BH⁵⁺ at a bond length of 0.6, 4dπ state: a lower bound for an excited state, by cutting at its nodes

An electron moves around two fixed nuclei on the z axis: A, of charge 5, at z = −0.3, and B, of charge 1, at z = 0.3. The boron nucleus is A, not B. The electron's distances are a from A and b from B. In atomic units, without the constant Coulomb energy between A and B,
  H = −∇²/2 + V, with V = −5/a − 1/b.
Use the prolate spheroidal coordinates λ = 5(a + b)/3 and μ = 5(a − b)/3, and let p = λ² − μ², so that λ ≥ 1, −1 ≤ μ ≤ 1 and V = 40μ/(3p) − 20λ/p. The eigenfunctions with angular momentum 1 about the axis can be taken to be (x + iy) times a function of λ times a function of μ. E is the energy of the one with one node in λ and one node in μ, named here by its united-atom limit. Numerically, E ≈ −1.13110 (computed). The task is to prove E ≥ −1.132 without a basis set.

With the factor x + iy taken out, 0.18p(H + 1.132) acts as the sum of
  L = −(λ² − 1)∂²/∂λ² − 4λ∂/∂λ + 0.20376λ² − 3.6λ and
  M = −(1 − μ²)∂²/∂μ² + 4μ∂/∂μ + 2.4μ − 0.20376μ².
Let F be L's eigenvalue with one node, and G be M's with one node. If −1.132 is replaced by a higher energy, F + G falls, because p > 0, and it vanishes at E. So the claim is that F + G ≥ 0. Numerically F ≈ −3.96843 and G ≈ 3.97642, so the two lower bounds can afford to lose 0.00799 between them.

To bound an eigenvalue with n nodes, cut the range at any n points. Vanishing there is n conditions, so by the min–max principle the eigenvalue is at least the lowest of the pieces' own lowest eigenvalues, for functions that vanish at the cuts. Nothing is lost if the cuts are at the true nodes. By Barta's inequality, a piece's lowest eigenvalue is at least the infimum of w = Lφ/φ, or Mφ/φ, for any smooth φ that is positive inside it. Take φ to be exp(−S) times a factor that vanishes at the cuts, with separate coefficients in S on each piece. Each round works on one variable, and first tries moving its cuts, if any are free to move. If there are none, or that wins back too little of the loss, it adds a term instead. The terms to try are drawn at random from a short list, with some constants sized from the computed mean of λ on its outermost piece. They are judged by the total over the pieces, since moving the cuts can share out a gain. Optimized values are only computed. The losses come from the printed numbers, as does the final percentage, which is rounded up.

A hydrogen-like 4d orbital with this energy has its radial node at r ≈ 1.99. At that distance from the axis in the midplane, λ = √(1 + 100r²/9), so first cut at λ = 6.7.
On 1 ≤ λ ≤ 6.7, with φ = (6.7 − λ) exp(−αλ),
  w = −α²(λ² − 1) + (4α − 3.6)λ + 0.20376λ² − 2α(λ² − 1)/(6.7 − λ) + 4λ/(6.7 − λ).
The best choice is α ≈ 0.202, for which inf w ≈ −4.85.
On λ ≥ 6.7, with φ = (λ − 6.7) exp(−αλ),
  w = −α²(λ² − 1) + (4α − 3.6)λ + 0.20376λ² + 2α(λ² − 1)/(λ − 6.7) − 4λ/(λ − 6.7).
The best choice is α ≈ 0.368, for which inf w ≈ −4.77.

First cut μ at the node of the united atom's spherical harmonic, μ = 0.
On −1 ≤ μ ≤ 0, with φ = −μ exp(−αμ),
  w = 2α(1 − μ²)/μ + 4 − α²(1 − μ²) + (2.4 − 4α)μ − 0.20376μ².
The best choice is α ≈ 0.000, for which inf w ≈ 1.40.
On 0 ≤ μ ≤ 1, with φ = μ exp(−αμ),
  w = 2α(1 − μ²)/μ + 4 − α²(1 − μ²) + (2.4 − 4α)μ − 0.20376μ².
The best choice is α ≈ 0.178, for which inf w ≈ 5.30.

Round 1. The bounds lose 0.88 on F and 2.6 on G, so work on G. The lowest piece is −1 ≤ μ ≤ 0. A piece's level rises as it shrinks, so adjust the cut numerically, towards equal bounds. Rounded, the new cut is at μ = −0.1926, and inf w on the pieces is 3.9506 and 3.9501.

Round 2. The bounds lose 0.88 on F and 0.026 on G, so work on F. An attempt to move the cut gains little. The piece whose bound is furthest below its own computed level is λ ≥ 6.7, where the best S is about 0.368λ, for which w is 13.01, −3.53, −4.61, 7.34 and 72.26 at λ = 7, 9, 13, 24 and 44. Try another term in S:
  term | inf w on each piece
  ln(10 + λ) | −4.313, −4.247
  λ² | −4.408, −4.765
  1/λ | −4.512, −4.083
  λ³ | −4.532, −4.765
  1/(10 + λ) | −4.260, −3.881
On the unbounded piece, λ² or λ³ would send w to −∞, so neither is ever used there, and the last entry in such a row is just the old bound.
Keep 1/(10 + λ), which has the highest total, so that S = αλ + β/(10 + λ).

Round 3. The bounds lose 0.29 on F and 0.026 on G, so work on F. The lowest piece is 1 ≤ λ ≤ 6.7. A piece's level rises as it shrinks, so adjust the cut numerically, towards equal bounds. Rounded, the new cut is at λ = 6.6, and inf w on the pieces is −4.147 and −4.117.

Round 4. The bounds lose 0.18 on F and 0.026 on G, so work on F. An attempt to move the cut gains little. The piece whose bound is furthest below its own computed level is 1 ≤ λ ≤ 6.6, where the best S is about 0.535λ + 62/(10 + λ), for which w is −3.05, −4.03, −4.09, −3.73 and −3.26 at λ = 1.3, 2.5, 3.8, 5 and 6.2. Try another term in S:
  term | inf w on each piece
  λ² | −3.999, −4.117
  ln(1 + λ) | −3.945, −4.090
  1/λ | −4.031, −4.056
Keep ln(1 + λ), which has the highest total, so that S = αλ + β/(10 + λ) + γ ln(1 + λ).

Round 5. The bounds lose 0.12 on F and 0.026 on G, so work on F. The lowest piece is λ ≥ 6.6. A piece's level rises as it shrinks, so adjust the cut numerically, towards equal bounds. Rounded, the new cut is at λ = 6.643, and inf w on the pieces is −3.9897 and −3.9914.

Round 6. The bounds lose 0.023 on F and 0.026 on G, so work on G. An attempt to move the cut gains little. The piece whose bound is furthest below its own computed level is −0.1926 ≤ μ ≤ 1, where the best S is about 0.40004μ, for which w is 3.994, 3.994, 3.987, 3.972 and 3.958 at μ = −0.1, 0.1, 0.4, 0.7 and 0.9. Try another term in S:
  term | inf w on each piece
  μ² | 3.9707, 3.9794
  ln(1 + μ²) | 3.9679, 3.9744
  1/(2 − μ) | 3.9705, 3.9770
  μ⁴ | 3.9675, 3.9722
Keep μ², which has the highest total, so that S = αμ + βμ².

Round 7. The bounds lose 0.023 on F and 0.0057 on G, so work on F. An attempt to move the cut gains little. The piece whose bound is furthest below its own computed level is λ ≥ 6.643, where the best S is about 0.45053λ + 6.15/(10 + λ) − 0.87 ln(1 + λ), for which w is −2.646, −3.939, −3.971, −3.844 and −3.943 at λ = 7, 9, 13, 24 and 44. Try another term in S:
  term | inf w on each piece
  ln(λ) | −3.9796, −3.9445
  1/(1 + λ) | −3.9794, −3.9448
  λ³ | −3.9853, −3.9914
Keep ln(λ), which has the highest total, so that S = αλ + β/(10 + λ) + γ ln(1 + λ) + δ ln(λ).

Round 8. The bounds lose 0.011 on F and 0.0057 on G, so work on F. The lowest piece is 1 ≤ λ ≤ 6.643. A piece's level rises as it shrinks, so adjust the cut numerically, towards equal bounds. Rounded, the new cut is at λ = 6.6333, and inf w on the pieces is −3.96946 and −3.96934.

The bounds are now about −3.96946 and 3.97071, whose sum is safely positive. So it is enough to prove F ≥ −3.97 and G ≥ 3.97. On each piece, try subsets of the terms, and keep the fewest that leave room for rounding. Round their coefficients one at a time, optimizing the rest again. With these rounded coefficients, each piece's inequality is one for a polynomial on an interval, and is proved by Bernstein subdivision:
  1 ≤ λ ≤ 6.6333: φ = (6.6333 − λ) exp(−S) with S = 0.4517λ − 8.2/(10 + λ) − 0.84 ln(1 + λ) − 0.42 ln(λ) gives w ≥ −3.97
  λ ≥ 6.6333: φ = (λ − 6.6333) exp(−S) with S = 0.44876λ + 4.18/(10 + λ) − 0.83 ln(λ) gives w ≥ −3.97
  −1 ≤ μ ≤ −0.1926: φ = (−0.1926 − μ) exp(−S) with S = 0.3987μ − 0.0033μ² gives w ≥ 3.97
  −0.1926 ≤ μ ≤ 1: φ = (0.1926 + μ) exp(−S) with S = 0.4μ − 0.003μ² gives w ≥ 3.97
Hence F + G ≥ 0, and E ≥ −1.132, which is within 0.080% of the computed E.